The Hartree–Fock weight in 2-hydroxyfuran, from energy moments

2-Hydroxyfuran, C₄H₄O₂, is the planar ring O–C(OH)–CH–CH–CH, numbered 1 to 5 in that order, with O6 on C2. The ring atoms lie on a circle in the yz plane, with z pointing from its centre to O1 and numbers increasing from +z towards +y, and outside bonds are radial (120° angles within substituents, O–H turned towards the next ring atom). It has O1–C2 = 1.32, C2–C3 = 1.39, C3–C4 = 1.43, C4–C5 = 1.37, C5–O1 = 1.36, C2–O6 = 1.33, O–H = 0.97 and C–H = 1.09 Å. Ĥ is the Coulomb Hamiltonian of 8 π electrons (36 more are frozen) in 6 orbitals: π₁² π₂² π₃² π₄² of Hartree–Fock (RHF) in cc-pVDZ, and the 2 virtual π combinations closest to the STO-3G space. Its rounded integrals define a finite-basis problem, not the continuum one. Energies are in mEh, with totals counted from E(RHF) = −303.493 Eh. The Fock levels are π₁ −668 (45% on O1), π₂ −565 (68% on O6), π₃ −390 (39% on C4), π₄ −289 (35% on C5), π₅ 266 (34% on C2) and π₆ 358 (35% on C4). Percentages are uncertified weights of orbitals on atoms and, below, of vectors in excitations i → a of the RHF determinant (only the largest are listed).

ψ is the lowest of 105 ¹A′ states (in Cs), with energy E₀. Bound w = |⟨Φ|ψ⟩|², for the RHF determinant Φ, from its Lanczos coefficients a_k (diagonal) and b_k, which encode its energy moments, and a sharp floor under the second level. Bounds are rounded outwards. Widths are taken from the printed bounds; other table entries, intermediate steps and diagnostics use unrounded values.

As exceptions, (V/D)², the share of the variance and the share of the slack come from the printed numbers.

The second ¹A′ level (36% π₃ → π₅), rounded down, is β = 274. A verified Cholesky factorization of Ĥ − β plus a rank-one term proves that only ψ lies below it (this step needs the whole matrix, and is not timed below). So w is Φ's whole weight below 274. These are the heaviest excitations in ψ, each with the norm V and mean energy D of its part of ĤΦ, and the first-order weight (V/D)² (all uncertified):
excitation | coupling V | energy D | (V/D)² | weight in ψ
π₃ π₄ → π₅ π₆ | 94 | 860 | 0.012 | 0.017
π₄² → π₅² | 74 | 621 | 0.014 | 0.014
π₃² → π₆² | 66 | 935 | 0.0050 | 0.0054
π₄² → π₆² | 72 | 826 | 0.0076 | 0.0052
π₁ π₄ → π₅ π₆ | 54 | 1133 | 0.0023 | 0.0039

Their V² make up 67% of the variance, b₁² = 200.25². With a₁ = 0, Cantelli's inequality gives w ≥ 274²/(274² + 200.25²) ≈ 0.651. Next, a₂ = 928.90, so the Ritz values are 464.45 ∓ √(464.45² + 200.25²) = −41.33 and 970.23. As E₀ is below the first, averaging (Ĥ − 970.23)² in Φ gives w ≤ (200.25² + 970.23²)/1011.56² ≈ 0.960 (Gauss). For the other side, the pivots of the Lanczos matrix minus β start from d₁ = −274, with d₂ = 928.90 − 274 + 200.25²/274 = 801.3. Closing the chain with a* = β + b₂²/d₂ = 274 + 392.88²/801.3 = 466.6 makes β an eigenvalue, with the levels −57.9, 274 and 1179.4 (Gauss–Radau) and the lowest eigenvector (1, −0.2892, 0.2166). No spectrum with these moments has less weight below β (Chebyshev–Markov–Stieltjes), so w ≥ 1/(1 + 0.2892² + 0.2166²) ≈ 0.884.

Repeating this for 8 steps (0.2 ms to find a_k and b_k), the lowest levels also enclose E₀ (Lehmann, Ritz). The last column uses the uncertified w = 0.94166:
k | a_k | b_k | d_k | a* | E₀ ≥ | E₀ ≤ | w ≥ | w ≤ | width/(1 − w)
1 | 0 | 200 | −274 | 128 | −146.4 | 0 | 0.651 | 1 | 6.0
2 | 929 | 393 | 801 | 467 | −58.0 | −41.3 | 0.884 | 0.960 | 1.3
3 | 1485 | 625 | 1018 | 658 | −48.9 | −45.8 | 0.928 | 0.948 | 0.34
4 | 1794 | 731 | 1136 | 744 | −47.33 | −46.70 | 0.9388 | 0.9436 | 0.082
5 | 1592 | 694 | 848 | 842 | −47.08 | −46.92 | 0.9409 | 0.9424 | 0.026
6 | 2100 | 1172 | 1258 | 1366 | −47.021 | −46.965 | 0.94142 | 0.94200 | 0.0099
7 | 2163 | 744 | 797 | 968 | −47.005 | −46.989 | 0.94158 | 0.94178 | 0.0034
8 | 1702 | 739 | 734 | 1019 | −47.0009 | −46.9967 | 0.941637 | 0.941697 | 0.0010

At k = 3, 68% of the slack is in the lower bound, whose spectrum puts 0.032 at 274. The true second level has 0.00017, and the heaviest excited levels have 0.0043 at 559 (34% π₂ → π₅), 0.011 at 610 (43% π₁ → π₅) and 0.014 at 749 (30% π₃ π₄ → π₅ π₆), uncertified. Lowering β to 114 or 17 would leave w ≥ 0.891 or 0.710. Knowing E₀ = −47.00 would give Eckart's w ≥ 274/321.00 ≈ 0.853, and Gordon's w ≤ 1/(1 + (47.00/200.25)²) ≈ 0.948, and then [0.932, 0.943] at k = 2, [0.9400, 0.9421] at k = 3 and [0.94132, 0.94178] at k = 4.